The magnetization curve of the spin-(½, 1) Heisenberg ladder with unequal diagonals

Each cell n ∈ ℤ has spins aₙ and bₙ of lengths ½ and 1 (ħ = 1), and

H = H₀ − h Sᶻ_total, with H₀ = Σₙ [aₙ·aₙ₊₁ + bₙ·bₙ₊₁ + 2 aₙ·bₙ + 0.75 aₙ·bₙ₊₁ + 0.5 bₙ·aₙ₊₁].

Bound M, the ground state's Sᶻ per cell, for h ≥ 0.

Bounds on energies, M and h are rounded outwards (lower ones down, upper ones up). Widths come from the printed bounds.

Let e(h) be the ground-state energy per cell. At h = 3.5, the translates of

K = a₂·a₃ + 0.15 b₁·b₂ + 0.85 b₂·b₃ + 1.3 a₂·b₂ + 0.7 a₃·b₃ + 0.75 a₂·b₃ − 0.4 b₁·a₂ + 0.9 b₂·a₃ − 2.1 aᶻ₂ − 1.4 aᶻ₃ − 0.1 bᶻ₁ − 2.05 bᶻ₂ − 1.35 bᶻ₃

add up to H. The lowest sectors of K begin at −3.610 for total Sᶻ = 0 (26 states), −3.734 for 1 (22), −3.7581 for 2 (13) and −3.530 for 3 (5). So e(3.5) ≥ −3.759.

Below, L ≤ e comes in the same way from clusters of up to nine spins, with optimized weights. These are separate certificates, which are not printed, and L(3.5) = −3.666 improves on the bound from K. A matrix-product state with ⟨H₀⟩ ≤ ε and magnetization m (both rounded safely) gives e ≤ U = ε − hm, rounded up. Reversing all spins shows that M ≥ 0 for h > 0. A ground state at h is a trial state at h′, so (h′ − h)M ≤ U(h) − L(h′), and the best h′ on each side gives the last column. A cluster certificate proves M = 1.5 for h > 6.001.

h | ε | m | U | L | proved M
0 | −2.6528 | 0 | −2.6528 | −2.691 | within ±0.097
0.5 | −2.64 | 0.0492 | −2.6646 | −2.706 | 0 to 0.17
1 | −2.5923 | 0.1119 | −2.7042 | −2.749 | 0.01 to 0.24
1.5 | −2.4857 | 0.1963 | −2.7801 | −2.825 | 0.07 to 0.33
2 | −2.2796 | 0.3131 | −2.9058 | −2.943 | 0.16 to 0.46
2.5 | −1.8555 | 0.5 | −3.1055 | −3.132 | 0.32 to 0.55
3 | −1.8555 | 0.5 | −3.3555 | −3.378 | 0.44 to 0.63
3.5 | −1.3536 | 0.6509 | −3.6317 | −3.666 | 0.50 to 0.80
4 | −0.7752 | 0.8054 | −3.9968 | −4.027 | 0.66 to 0.93
4.5 | −0.1951 | 0.9421 | −4.4345 | −4.459 | 0.81 to 1.06
5 | 0.3013 | 1.0468 | −4.9327 | −4.96 | 0.94 to 1.14
5.5 | 0.9647 | 1.1728 | −5.4857 | −5.501 | 1.05 to 1.28
6 | 2.87501 | 1.5 | −6.12499 | −6.12501 | 1.24 to 1.5
6.5 | 2.875 | 1.5 | −6.875 | −6.875 | 1.5

The trial states stay at m ≈ 1/2 (1/3 of saturation) from h = 2.5 to 3, but with U − L up to 0.0265 there, M is held only loosely. The trial state at h = 2.5 has, averaged over n, ⟨aᶻₙ⟩ = 0.047, ⟨bᶻₙ⟩ = 0.453, ⟨aₙ·aₙ₊₁⟩ = −0.166, ⟨bₙ·bₙ₊₁⟩ = −0.426, ⟨aₙ·bₙ⟩ = −0.825, ⟨aₙ·bₙ₊₁⟩ = 0.303 and ⟨bₙ·aₙ₊₁⟩ = 0.317.

At h = 3, the rows 2.5 and 3.5 give (−3.132 + 3.3555)/0.5 ≤ M ≤ (−3.3555 + 3.666)/0.5. That interval depends on the cluster (a run of sites in the order a₁, b₁, a₂, …) as follows. The row b₁…b₃ beats the −3.759 of K on the same cluster, because K has simple weights in place of the optimal ones.

best of up to three clusters of each length, by the sum of both L | L(2.5) | L(3.5) | M(3) | width, as a part of saturation | time
a₁…b₂ | −3.37501 | −3.87501 | 0 to 1.04 | 69% | 0.06 s
b₁…b₃ | −3.214 | −3.742 | 0.28 to 0.78 | 33% | 0.2 s
a₁…b₃ | −3.18 | −3.699 | 0.35 to 0.69 | 23% | 0.2 s
b₁…b₄ | −3.154 | −3.691 | 0.40 to 0.68 | 19% | 2 s
a₁…b₄ | −3.141 | −3.668 | 0.42 to 0.63 | 14% | 3 s
first table (up to 9 spins) | −3.132 | −3.666 | 0.44 to 0.63 | 13% | 9 s

The rounded table can't prove an exactly flat plateau, but it limits how wide one can be. A state of magnetization M has ⟨H₀⟩ ≥ L + hM for every row of the first table. To be a ground state it must lie at or below every trial energy, which is possible only between the fields listed here for chosen values of M.

M | ⟨H₀⟩ ≥ | lowest h | highest h
0 | −2.691 | 0 | (−2.5923 + 2.691)/0.1119 ≤ 0.89
1/2 | −1.878 | (−1.878 + 2.2796)/(0.5 − 0.3131) ≥ 2.14 | (−1.3536 + 1.878)/(0.6509 − 0.5) ≤ 3.48
1 | 0.041 | (0.041 + 0.7752)/(1 − 0.8054) ≥ 4.19 | (0.9647 − 0.041)/(1.1728 − 1) ≤ 5.35